Four protons and six neutrons in the 0g9/2 shell with J = 0 and J = 2 pairing: bounds on the lowest I = 3, T = 1 level

Four protons and six neutrons occupy one j = 9/2 orbit, a finite basis of 20 states, as in the simplest model of ⁹⁰Ru on a ⁸⁰Zr core. In MeV,
H = −n₀ − 0.25 n₂,
where n_J counts the pairs of angular momentum J = 0, …, 9 (isospin 1 for even J, 0 for odd). Bound E, the lowest of the 94 levels with total spin I = 3 and isospin T = 1.

Bounds are rounded outwards (lower ones down, upper ones up), and the certificate's collected terms down. Gaps and percentages come from the printed numbers.

⟨H⟩ depends only on the mean n_J ≥ 0, so minimizing it under any conditions that every state obeys bounds E from below. There are 10·9/2 = 45 pairs, so E ≥ 45·(−1) = −45. Written as a sum over pairs, T² fixes Y = n₀ + n₂ + n₄ + n₆ + n₈ at T(T + 1)/2 + 3·10·8/8 = 31. Likewise I² fixes X = 2 n₁ + 6 n₂ + 12 n₃ + 20 n₄ + 30 n₅ + 42 n₆ + 56 n₇ + 72 n₈ + 90 n₉ at I(I + 1) + 10·8·j(j + 1) = 12 + 1980 = 1992. These sum rules give −20.834, at n₀ = 125/6, n₈ = 61/6 and n₉ = 14.

The square of the rank-k multipole operator (k = 2, …, 9) can't be negative. Recoupled into pairs, it is G_k = 10 + 2 Σ R_k(J) n_J ≥ 0, with R_k(J) = −10(−1)^J{9/2 9/2 J; 9/2 9/2 k} (a 6j symbol). The isovector one (k ≥ 1) is G′_k = 30 + 2 (Σ_(J even) − 3 Σ_(J odd)) R_k(J) n_J ≥ 0. The SO(5) quasi-spin Casimir gives n₀ = [(10 − v)(16 − v)/4 + t(t + 1) − 2]/10 at seniority v and reduced isospin t. State counting allows (v, t) = (4, 2), (4, 1), (4, 0), (6, 2) and (6, 1), with n₀ = 11/5, 9/5, 8/5, 7/5 and 1, and two more, down to 1/5, so 1/5 ≤ n₀ ≤ 11/5.

Of these 19 inequalities the minimum violates ten. Each step imposes the violated one that raises the bound most. Only the closest runners-up are named, and bounds come from the unrounded minima.
1. Imposing n₀ ≤ 11/5 gives E ≥ −7.282, at n₀ = 11/5, n₂ ≈ 20.33, n₈ = 466/55 and n₉ = 14. In its place, G₅ (which was −35) would give −11.216, G₉ (which was −32) would give −11.347 and G₃ (which was −33) would give −12.817.
2. G₉ = 10 − (92378 n₀ − 75582 n₁ + 50388 n₂ − 27132 n₃ + 11628 n₄ − 3876 n₅ + 969 n₆ − 171 n₇ + 19 n₈ − n₉)/46189 is −16.6 there. Imposing G₉ ≥ 0 gives E ≥ −5.494, at n₀ = 11/5, n₁ ≈ 5.36, n₂ ≈ 13.17, n₈ ≈ 15.63 and n₉ ≈ 8.64. In its place, G′₁ (which was −71) would give −5.615, G′₃ (which was −22) would give −6.411 and G₆ (which was −6.5) would give −6.465.
3. G′₉ = 30 − (92378 n₀ + 226746 n₁ + 50388 n₂ + 81396 n₃ + 11628 n₄ + 11628 n₅ + 969 n₆ + 513 n₇ + 19 n₈ + 3 n₉)/46189 is −15.1 there. Imposing G′₉ ≥ 0 gives E ≥ −4.628, at n₀ = 11/5, n₂ ≈ 9.71, n₃ ≈ 8.40, n₅ ≈ 0.754, n₈ ≈ 19.09 and n₉ ≈ 4.84. In its place, G₃ (which was −22) would give −4.641.
4. G₃ = 10 − (6006 n₀ + 4550 n₁ + 2093 n₂ − 555 n₃ − 2429 n₄ − 2709 n₅ − 1120 n₆ + 1568 n₇ + 2940 n₈ − 1764 n₉)/3003 is −14.8 there. Imposing G₃ ≥ 0 gives E ≥ −4.566, at n₀ = 11/5, n₁ ≈ 3.00, n₂ ≈ 9.46, n₅ ≈ 0.997, n₆ ≈ 13.10, n₈ ≈ 6.24 and n₉ ≈ 10.00. In its place, G₄ (which was −7.5) would give no gain.
5. G′₁ = 30 − (198 n₀ − 570 n₁ + 174 n₂ − 450 n₃ + 118 n₄ − 234 n₅ + 30 n₆ + 78 n₇ − 90 n₈ + 486 n₉)/99 is −18.8 there. Imposing G′₁ ≥ 0 gives E ≥ −4.330, at n₀ = 11/5, n₁ ≈ 2.19, n₂ ≈ 8.52, n₅ ≈ 4.12, n₆ ≈ 11.30, n₈ ≈ 8.98 and n₉ ≈ 7.69. In its place, G′₂ (which was −15) would give −4.354.
6. G₆ = 10 + (858 n₀ + 130 n₁ − 416 n₂ − 160 n₃ + 328 n₄ + 104 n₅ − 365 n₆ + 247 n₇ − 75 n₈ + 9 n₉)/429 is −3.22 there. Imposing G₆ ≥ 0 gives E ≥ −4.246, at n₀ = 11/5, n₁ ≈ 2.19, n₂ ≈ 8.18, n₄ ≈ 1.64, n₅ ≈ 4.12, n₆ ≈ 9.21, n₈ ≈ 9.77 and n₉ ≈ 7.69. In its place, G₅ (which was −0.84) would give −4.330.
7. G₅ = 10 − (858 n₀ + 338 n₁ − 247 n₂ − 387 n₃ − 17 n₄ + 339 n₅ + 104 n₆ − 376 n₇ + 204 n₈ − 36 n₉)/429 is −0.84 there. Imposing G₅ ≥ 0 gives E ≥ −4.238, at n₀ = 11/5, n₁ ≈ 2.046, n₂ ≈ 8.148, n₃ ≈ 0.4626, n₄ ≈ 1.794, n₅ ≈ 3.735, n₆ ≈ 9.008, n₈ ≈ 9.849 and n₉ ≈ 7.756.
Now all 19 hold, and G′₉ is no longer tight. For a certificate, subtract the conditions with rounded multipliers, collect terms, and give all 45 pairs the lowest coefficient:
H ≥ H − 0.6162 (11/5 − n₀) − 0.1026 G₉ − 0.06168 G₃ − 0.01095 G′₁ − 0.02621 G₆ − 0.00964 G₅ − 0.07497 (Y − 31) − 0.001751 (X − 1992)
≥ 2.12662 − 0.14145 n₀ − 0.14134 n₁ − 0.14145 n₂ − 0.14138 n₃ − 0.14143 n₄ − 0.14140 n₅ − 0.14141 n₆ − 0.08115 n₇ − 0.14141 n₈ − 0.14143 n₉
≥ 2.12662 − 45·0.14145 ≥ −4.239. The unrounded certificate, which isn't printed, proves the stronger −4.238.
Leaving out one group at a time, the linear program falls to −5.615 without the odd-rank G_k, to −5.114 without seniority, to −4.473 without the G′_k and to −4.330 without the even-rank G_k.

Trial states in this sector bound E from above. One of greatest G₂, with n_J ≈ 1.28, 1.14, 5.40, 2.05, 7.52, 2.22, 5.88, 2.64, 10.92, 5.94, gives E ≤ −2.631. The best I = 3, T = 1 vector in 2,354 determinants (0.6 s), with n_J ≈ 1.79, 0.85, 5.19, 1.69, 5.90, 2.78, 7.34, 3.74, 10.77, 4.93, gives E ≤ −3.090. The best vector's excess of 1.149 MeV over −4.239 comes from the certificate's terms (multiplier times value in the unrounded state), led by 0.6162·0.408 for (11/5 − n₀) (22%), 0.0603·3.74 for n₇ (20%), 0.02621·7.49 for G₆ (17%), 0.1026·1.73 for G₉ (15%) and 0.06168·2.26 for G₃ (12%).

For O of the form a†a†a† (T1) or a†a†a (T2), the three-body terms of O†O + OO† ≥ 0 cancel, which leaves 49 matrix conditions on the n_J, of size ≤ 10. Step 7 violates 31, above all T2 at rank 3/2 and isospin 1/2. That one implies −18 n₀ + 7 n₁ − 34 n₂ + 16 n₃ + 85 n₄ + 14 n₅ + n₆ + 40 n₇ − 34 n₈ + 13 n₉ ≥ 0, where step 7 has −315, and this cut alone gives −4.025. With all 49, a minimum (uncertified) has n_J ≈ 2.20, 1.24, 5.97, 2.06, 5.07, 2.07, 7.36, 2.06, 10.41, 6.58.
conditions | E ≥ | gap | time
sum rules | −20.834 | 1152% | <1 ms
linear program | −4.238 | 75% | 2 ms
+ T1 | −3.950 | 56% | 30 ms
+ T2 | −3.692 | 39% | 90 ms
Gaps to the upper bound are shares of the 1.540 MeV of binding below −1.550, the mean energy of all T = 1 states. So −3.692 ≤ E ≤ −3.090 MeV, with the lower bound from the T2 row, whose own certificate isn't printed.

Nearby spins have these numbers of levels, two lower bounds and upper bound.
I | levels | linear program | + T1, T2 | E ≤
0 | 24 | −5.141 | −4.605 | −4.598
1 | 40 | −4.005 | −3.439 | −3.103
2 | 84 | −4.594 | −4.095 | −3.884
3 | 94 | −4.238 | −3.692 | −3.090
4 | 129 | −4.571 | −4.063 | −3.653
5 | 129 | −4.196 | −3.655 | −3.135
6 | 150 | −4.534 | −4.012 | −3.584
7 | 139 | −4.126 | −3.600 | −3.187
The lowest T = 1 level lies at or below −4.598. Run on all 25 possible spins, listed or not, the linear program proves that it has I = 0, the least bound among the rest being −4.594 at I = 2.